A two-dimensional exciton with Rashba coupling in both bands

In effective atomic units, H = ½p² + 1.5(σ_xp_y − σ_yp_x) − 0.75(τ_xp_y − τ_yp_x) − 1/r describes the relative motion at zero total momentum, with Pauli matrices σ and τ for the two carriers and no exchange. Enclose E, the lowest level with J_z = L_z + (σ_z + τ_z)/2 = 0 and even parity under x → −x combined with σ_xτ_x, in the 2D continuum.

Bounds are rounded outwards (lower ones down, upper ones up), and each ε up to which W ≥ 0 is proved is rounded down. Gaps and percentages come from the printed numbers.

The mirror parity makes the two helicities equal, so the couplings add. Without the attraction, H₀ has in this sector the lowest band ½p² − √((0.75p_y)² + (0.75p_x)²). Its minimum is at |p| = 0.75, where the energy is E₀ = −0.75²/2 = −9/32. Below, a label (m, spin) stands for its normalized projection on the mirror sector, so that m = 0 with ↑↓ has the spinor (|↑↓⟩ + |↓↑⟩)/√2.

Absorbing the coupling into a matrix gauge field costs at most (5.0625 + 5.0625)/2, so the diamagnetic inequality gives E ≥ −2 − 5.0625 = −7.0625. Giving 0.36p² to the attraction puts its lowest level in this sector, n = 1/2, at −2/0.72. Then the band of H₀ − 0.36p² starts at −0.75²/0.56 = −225/224. Together, E ≥ −3.783. From above, the trial function e^(−λr) with n, m, spin = 1/2, 0, ↑↓ has ⟨H⟩ = 0.5λ² − 2λ, and λ = 2 gives E ≤ −2.

To prove E ≥ ε, show that H − ε has no negative eigenvalue. For a share t of the kinetic energy, write H − ε = [t(p² + λ²)/2 − 1/r] + W. The bracket is diagonal in the Sturmians, which are Coulomb functions with the common exponent λ and ⟨1/r⟩ = 1. Its entries are tλn − 1, with n = radial nodes + |m| + ½, so only the first few are negative. If W ≥ 0, then W ≥ WP(PWP)⁻¹PW for any projector P (Aronszajn), and with P on a few Sturmians that leaves a finite matrix. For one function φ, with w = ⟨s, Wφ⟩ on each Sturmian s, the determinant changes sign, so that one negative eigenvalue is lifted, if ⟨φ, Wφ⟩ + Σw²/(tλn − 1) < 0. Sturmians left out of a table have w = 0.

Take t = 0.69, λ = 2.2 and ε = −2.599. Then the band of H₀ − 0.345p² starts at −0.75²/0.62 = −225/248. That is at least ε + tλ²/2 = −0.9292, so W ≥ 0. For the single Sturmian φ with n, m, spin = 1/2, 0, ↑↓,
  Wφ = [0.341/r + 0.179 + 1.5(σ_xp_y − σ_yp_x) − 0.75(τ_xp_y − τ_yp_x)]φ.
The table has each operator's element between s and φ at λ = 1. By scaling, w is their sum with the weights 0.179/2.2 ≈ 0.081364, 1.5 and −0.75, plus 0.341 for s = φ.
s (n, m, spin) | overlap | σ_xp_y − σ_yp_x | τ_xp_y − τ_yp_x | w | tλn − 1 | w²/(tλn − 1)
1/2, 0, ↑↓ | 1/2 | 0 | 0 | 0.3817 | −0.241 | −0.6045
3/2, 0, ↑↓ | −1/2 | 0 | 0 | −0.04068 | 1.277 | 0.0013
3/2, 1, ↓↓ | 0 | √2/2 | √2/2 | 0.5303 | 1.277 | 0.2202
The last column and ⟨φ, Wφ⟩ = 0.3817 add up to −0.0013 < 0. That lifts the bracket's only negative entry, so E ≥ −2.599.

A mixture φ = Σ c·s does better, at t = 0.58, λ = 2.5 and ε = −2.53. Then the band of H₀ − 0.29p² starts at −0.75²/0.84 = −75/112. That covers ε + tλ²/2 = −0.7175. With ⟨X⟩ for ⟨s, Xφ⟩ at λ = 2.5,
  w = ⟨s, Wφ⟩ = 1.05·n·c − 0.595⟨1⟩ + 1.5⟨σ_xp_y − σ_yp_x⟩ − 0.75⟨τ_xp_y − τ_yp_x⟩.
s (n, m, spin) | c | ⟨1⟩ | ⟨σ_xp_y − σ_yp_x⟩ | ⟨τ_xp_y − τ_yp_x⟩ | w | tλn − 1 | w²/(tλn − 1)
1/2, 0, ↑↓ | 20 | 4.200 | −2.828 | −2.828 | 5.880 | −0.275 | −125.7
3/2, 0, ↑↓ | −1 | −4.600 | 0 | 0 | 1.162 | 1.175 | 1.149
3/2, 1, ↓↓ | −4 | −2.4000 | 14.142 | 14.142 | 5.735 | 1.175 | 27.99
5/2, 0, ↑↓ | 0 | 0.4000 | 2.828 | 2.828 | 1.883 | 2.625 | 1.351
5/2, 1, ↓↓ | 0 | 1.386 | −1.225 | −1.225 | −1.743 | 2.625 | 1.157
Here Σ cw = 93.50 and the last column sums to −94.05. Their total is negative, so E ≥ −2.53.

Now P takes all Sturmians with n ≤ N. The upper bound is Rayleigh–Ritz's in the same shells, with its own λ, and both are checked in interval arithmetic.
N | functions | λ | t | lower | upper | gap/binding | seconds, given λ
1/2 | 1 | 2.3 | 0.66 | −2.597 | −2.00 | 0.27 | 0.007
3/2 | 3 | 2.2 | 0.679 | −2.5220 | −2.505 | 0.0076 | 0.009
5/2 | 5 | 2.2 | 0.678 | −2.51870 | −2.51783 | 3.9e-4 | 0.009
9/2 | 9 | 2.2 | 0.678 | −2.5185627 | −2.5185614 | 5.8e-7 | 0.009
The binding energy obeys 2.2373114 ≤ E₀ − E ≤ 2.2373127, and relative gaps use its lower end. The earlier lower bounds fall short of the best upper one by 203% (diamagnetic inequality), 57% (shared kinetic energy), 3.6% (one-function projection) and 0.51% (mixture).

Perturbation theory from −2 adds −0.5625 (|m| = 1) at second order. Its total, −2.5625, is below the best lower bound by 2.0% of the binding energy.

At N = 5/2 and λ = 2.2, a small t leaves more Sturmians with tλn < 1, and a large t makes W ≥ 0 fail sooner:
t | 1/(tλ) | W ≥ 0 is proved up to ε = | lower
0.07 | 6.49 | −0.472 | none found
0.2 | 2.27 | −0.836 | −2.5262
0.4 | 1.14 | −1.437 | −2.5199
0.678 | 0.670 | −2.515 | −2.51870
0.83 | 0.548 | −3.664 | −3.67

The best Ritz function's moments (uncertified), with the first trial's in brackets, are ⟨1/r⟩ ≈ 4.07 (4.00), ⟨r⟩ ≈ 0.487 (0.500), ⟨σ_xp_y − σ_yp_x⟩ ≈ −1.29 (0), ⟨τ_xp_y − τ_yp_x⟩ ≈ −1.29 (0) and ⟨σ·τ⟩ ≈ 1.00 (1.00). The weights of abs(m) = 0 and 1 are 0.8630 and 0.1370.

Varying a factor on the coupling:
factor | E₀ | binding at least | at most
0.3 | −0.02531 | 2.0248 | 2.0249
0.7 | −0.1378 | 2.1257 | 2.1258
1 | −9/32 | 2.2373 | 2.2374
1.4 | −0.55125 | 2.4137 | 2.4138

The sector's lowest level of H + g(σ_xp_y − σ_yp_x) is concave in g, and its slope is the mean ⟨σ_xp_y − σ_yp_x⟩. So the chords between lower bounds at ±g and E ≤ −2.5185614 enclose that mean.
g | lower at g | lower at −g | mean ≥ | ≤
0.4 | −3.1380170 | −2.1198953 | −1.55 | −0.99
0.04 | −2.5714223 | −2.4678850 | −1.322 | −1.266
0.005 | −2.5250519 | −2.5121076 | −1.2981 | −1.2907